Handy–Bessis bounds for the well x⁸ + 0.25x⁶ + 0.25x³

A particle on the whole line has H = p² + V, with V = x⁸ + 0.25x⁶ + 0.25x³ and ħ = 2m = 1. Bound the lowest level, E₀.

Bounds, including derived ones, are rounded outwards (lower ones down, upper ones up). Widths come from the printed numbers.

The lowest state has no node, so μₜ = ∫xᵗψ dx are the moments of a positive measure. For a test function h, (H − E)h = R with
  R = −h″ + (x⁸ + 0.25x⁶ + 0.25x³ − E)h.
At E = E₀, ∫Rψ dx = 0. Taking h = xᵗ gives
  μₜ₊₈ + 0.25μₜ₊₆ + 0.25μₜ₊₃ − Eμₜ − t(t − 1)μₜ₋₂ = 0
With μ₀ = 1, in terms of E, μ₁, μ₂, μ₃, μ₄, μ₅, μ₆ and μ₇,
  μ₈ = E − 0.25μ₃ − 0.25μ₆
  μ₉ = Eμ₁ − 0.25μ₄ − 0.25μ₇
  μ₁₀ = (32 − 4E + 16Eμ₂ + μ₃ − 4μ₅ + μ₆)/16
  μ₁₁ = (96μ₁ − 4Eμ₁ + 16Eμ₃ + μ₄ − 4μ₆ + μ₇)/16

Their Hankel matrix must be positive. For instance,
  μ₆μ₈ − μ₇² = Eμ₆ − 0.25μ₃μ₆ − 0.25μ₆² − μ₇² ≥ 0
Where that fails, some h has R > 0, which the integral above forbids at E₀. At E = 0.8,
  h = x⁴ − 7x² + 13
  h″ = 12x² − 14
  R = x¹² − 6.75x¹⁰ + 11.25x⁸ + 0.25x⁷ + 3.25x⁶ − 1.75x⁵ − 0.8x⁴ + 3.25x³ − 6.4x² + 3.6
R is positive, with minimum 0.089 at x ≈ −0.775. As h > 0 too, the local energy E + R/h exceeds E, and E₀ > 0.8 (Barta).
At E = 1.14,
  h = x⁸ + 40x⁶ + 100x⁴ + 50x³ − 1300x² − 100x + 2210
  h″ = 56x⁶ + 1200x⁴ + 1200x² + 300x − 2600
  R = x¹⁶ + 40.25x¹⁴ + 110x¹² + 50.25x¹¹ − 1275x¹⁰ − 77.5x⁹ + 1883.86x⁸ + 463.4x⁶ − 325x⁵ − 1339x⁴ + 495.5x³ + 282x² − 186x + 80.6
R is positive, with minimum 7.5 at x ≈ 0.736. Also h > 0, so E₀ > 1.14.
At E = 1.7,
  h = x⁶ − 14x⁴ + 65x² − 79
  h″ = 30x⁴ − 168x² + 130
  R = x¹⁴ − 13.75x¹² + 61.5x¹⁰ + 0.25x⁹ − 62.75x⁸ − 3.5x⁷ − 21.45x⁶ + 16.25x⁵ − 6.2x⁴ − 19.75x³ + 57.5x² + 4.3
R is positive, with minimum 4.3 at x = 0. Here h changes sign at x ≈ ±1.37. Kept only where h < 0, so that hR < 0, the test function is a trial state of energy below E, so E₀ < 1.7.
At E = 1.37,
  h = x⁸ − 6x⁶ − 6x⁴ − x³ + 93x² + 2x − 140
  h″ = 56x⁶ − 180x⁴ − 72x² − 6x + 186
  R = x¹⁶ − 5.75x¹⁴ − 7.5x¹² − 0.75x¹¹ + 91.5x¹⁰ + 0.25x⁹ − 118.12x⁸ − x⁷ − 83.03x⁶ + 23.25x⁵ + 188.72x⁴ − 33.63x³ − 55.41x² + 3.26x + 5.8
R is positive, with minimum 0.19 at x ≈ 0.484. Here h changes sign at x ≈ −1.56 and 1.60, so E₀ < 1.37.
The table has the best bounds found as more moments are used, each with an exactly checked h. Diagonalization guides the search for E. The interval's width is relative to the first excitation energy, E₁ − E₀ ≈ 3.65.

moments up to | matrix size | E₀ | width | seconds
x⁸ | 5 | ≥ −0.1 | — | 0.02
x¹⁰ | 6 | ≥ −0.1 | — | 0.02
x¹² | 7 | ≥ 0.96 | — | 0.03
x¹⁴ | 8 | [1.17, 1.57] | 0.11 | 0.03
x¹⁶ | 9 | [1.17, 1.34] | 0.047 | 0.04
x²⁰ | 11 | [1.260, 1.302] | 0.012 | 0.06
x²⁴ | 13 | [1.262, 1.2715] | 0.0026 | 0.09
x²⁸ | 15 | [1.26999, 1.2714] | 3.9×10⁻⁴ | 0.2
x³² | 17 | [1.27010, 1.27032] | 6.0×10⁻⁵ | 0.2
x⁴⁰ | 21 | [1.2702493, 1.2702530] | 1.0×10⁻⁶ | 0.4

Any positive factor may multiply both the measure and the test function, which changes the recursion. With moments up to x¹⁴, and factors scaled to the diagonalized state's size:

factor | E₀ | width
exp(−0.4x²) | [1.14, 1.65] | 0.14
exp(−x²) | [0.95, 1.39] | 0.12
exp(−2x²) | [1.13, 1.57] | 0.12
exp(−0.3x⁴) | [0.93, 1.40] | 0.13
exp(−0.7x⁴) | [−52.6, 1.46] | 15
exp(−2x⁴) | ≤ 2.2 | —

None of these factors narrows the interval.

E₀ is concave in the coefficient of x³ in V, with slope ⟨x³⟩. The same method gives E₀ ≥ 1.2716144 at 0.15 and E₀ ≥ 1.2681995 at 0.35. The chords to E₀ ≤ 1.2702530 at 0.25 put ⟨x³⟩ in [−0.0206, −0.0136], and diagonalization gives −0.0171.

Perturbation theory about the oscillator 4x², whose lowest state is exp(−x²), multiplies that state by 1 + h₁ + h₂ + …, with
  h₁ = (−6x + 51x² − 4x³ − 30x⁴ − 16x⁶ − 6x⁸)/192
Its partial sums, of the terms as rounded, compare with the best bounds on E₀ as follows.

order | energy term | sum | (sum − nearer bound)/(E₁ − E₀)
0 and 1 | 47/32 ≈ 1.469 | 1.469 | 0.054
2 | ≈ −1.732 | −0.263 | −0.42
3 | ≈ 46.621 | 46.358 | 12

Let E* be the lowest level for V = x⁸ + 0.25x⁶ + 0.125x³. With test functions h,
  R = −h″ + (x⁸ + 0.25x⁶ + 0.125x³ − E)h
  μₜ₊₈ + 0.25μₜ₊₆ + 0.125μₜ₊₃ − Eμₜ − t(t − 1)μₜ₋₂ = 0
  μ₈ = E − 0.125μ₃ − 0.25μ₆
  μ₉ = Eμ₁ − 0.125μ₄ − 0.25μ₇
  μ₁₀ = (64 − 8E + 32Eμ₂ + μ₃ − 4μ₅ + 2μ₆)/32
At E = 1.14,
  h = x⁶ + 2x⁴ + 0.6x³ − 30x² − x + 52.3
  h″ = 30x⁴ + 24x² + 3.6x − 60
  R = x¹⁴ + 2.25x¹² + 0.6x¹¹ − 29.5x¹⁰ − 0.725x⁹ + 44.8x⁸ + 12.01x⁶ − 3.75x⁵ − 32.405x⁴ + 5.8535x³ + 10.2x² − 2.46x + 0.378
R is positive, with minimum 0.23 at x ≈ 0.119. Also h > 0, so E* > 1.14.
At E = 1.7,
  h = x⁶ − 14x⁴ + 70x² − 83
  h″ = 30x⁴ − 168x² + 140
  R = x¹⁴ − 13.75x¹² + 66.5x¹⁰ + 0.125x⁹ − 65.5x⁸ − 1.75x⁷ − 22.45x⁶ + 8.75x⁵ − 6.2x⁴ − 10.375x³ + 49x² + 1.1
R is positive, with minimum 1.1 at x = 0. Here h changes sign at x ≈ ±1.30, so E* < 1.7.
Moments up to x⁴⁰ put E* in [1.2718490, 1.2718526], and E* − E₀ in [0.0015960, 0.0016033].